Free energy of the spin-½ Ising antiferromagnet in a tilted field on the square lattice with two types of bond at T = 2

The infinite square lattice has sites A, B, C and D in each cell (x,y). With a bare letter meaning cell 0, the bonds of type 1 are the translates of A–B, A–C, B–D and C–D; those of type 2 are the translates of A–B(−1,0), A–C(0,−1), B–D(0,−1) and C–D(−1,0). Each site has Pauli matrices X, Y, Z, and H is the sum of ZᵢZⱼ over bonds of type 1, (1/2) ZᵢZⱼ over bonds of type 2 and −Xᵢ − Zᵢ over sites. Bound f = −T ln tr e^(−H/T) per site.

Bounds are rounded outwards (lower ones down, upper ones up). Gaps and their scale Δ come from the printed numbers, and Δ is rounded up.

Cover the lattice with copies of a tile of N sites. The product of their Gibbs states gives Nf ≤ −T ln tr e^(−H_tile/T) + ⟨cut bonds⟩ (Gibbs–Bogoliubov). For a lower bound, put bonds related by H's symmetries in one class, and divide each coupling in the tile by the share of its class that the tiles keep. H is then the mean of that tiling's symmetric images, and as f is concave in H, Nf is at least the scaled tile's free energy.

The tile 1 = A, 2 = B, 3 = C, 4 = D has these levels.
−5.535, −4.962, −2.924, −2√2 (×2), −1.378, −0.851, 0 (×3), 1.272, 2.340, 2√2 (×2), 3.372, 8.666
With them unrounded, the trace is e^(2.77) + e^(2.48) + e^(1.46) + 2e^(1.41) + e^(0.69) + … ≈ 48.463, and the cut bonds add 0.0645, so f ≤ −1.9242. It lacks a class of bond, and so gives no lower bound.

These are the bounds from the tiles found to keep the most squared coupling, with times that leave out that search.
N | bonds kept | f ≥ | f ≤ | time
4 | 4 of 8 | – | −1.9242 | 0.02 s
8 | 10 of 16 | −2.1437 | −1.9405 | 0.1 s

Now order the sites by y, then x, then letter. Give each a shield, a few earlier sites, and let h be its bonds to earlier sites plus its field. By strong subadditivity, f is at least the mean over sites of ⟨h⟩ − T[S(site and shield) − S(shield)]. Each term alone is at least −T ln λmax(R), where R is e^(−h/T) traced over the site.
A has the earlier neighbours B(−1,0), C(0,−1), and R has eigenvalues 2.255, 2.521 (×2), 3.386. Its shield then grows by D(−1,0), D(0,−1).
B has the earlier neighbours A, D(0,−1), and R has eigenvalues 2.321 (×2), 2.869, 4.103. Its shield then grows by C(1,−1), D(−1,0).
C has the earlier neighbours A, D(−1,0), and R has eigenvalues 2.321 (×2), 2.869, 4.103. Its shield then grows by B, C(1,−1).
D has the earlier neighbours C, B, and R has eigenvalues 2.521 (×3), 5.066. Its shield then grows by C(1,−1), D(1,−1).
So −(1/2) ln(3.386 × 4.103 × 4.103 × 5.066) gives f ≥ −2.84. The Markov entropy decomposition instead minimizes that mean over density matrices that agree wherever their images under H's symmetries overlap, with shields grown to k sites. Its gap to the best tiling's f ≤ −1.9405 is given relative to Δ = 0.613, the most that the best lower bound lets f lie below −T ln 2.
k | unknown averages | f ≥ | gap/Δ | time
2 | 56 | −2.1221 | 30% | 0.2 s
3 | 278 | −2.0162 | 12% | 0.9 s
4 | 1299 | −1.9991 | 9.6% | 10 s

These are some uncertified averages in the density matrices that attain those bounds, with a dash where none of them holds the sites.
average | k = 2 | k = 3 | k = 4
⟨ZZ⟩ on A, B | −0.514 | −0.473 | −0.453
⟨ZZ⟩ on A, B(−1,0) | −0.500 | −0.337 | −0.292
⟨X⟩ on A | 0.328 | 0.368 | 0.375
⟨Z⟩ on A | 0.121 | 0.129 | 0.134
⟨ZZ⟩ on A, D(−1,0) | 0.888 | 0.374 | 0.285
⟨ZZ⟩ on B(−1,0), C(0,−1) | 0.896 | 0.346 | 0.269
⟨ZZ⟩ on C(0,−1), D(−1,0) | – | −0.416 | −0.241
⟨ZZ⟩ on C, B | 0.896 | 0.431 | 0.379
⟨ZZ⟩ on D(−1,0), B | – | −0.694 | −0.230

With translations as the only lattice symmetry, k = 2 gives −2.1356. For comparison, the high-temperature series −T ln 2 − (13/8)T⁻¹ + (3/2)T⁻² − (269/96)T⁻³ is no bound. It is set beside the bounds on f here.
T | k = 2 ≥ | tiles ≤ | series
8 | −5.788 | −5.717 | −5.730
4 | −3.215 | −3.090 | −3.129
2 | −2.123 | −1.940 | −2.174
1 | −1.768 | −1.549 | −3.620
1/2 | −1.702 | −1.453 | −20.013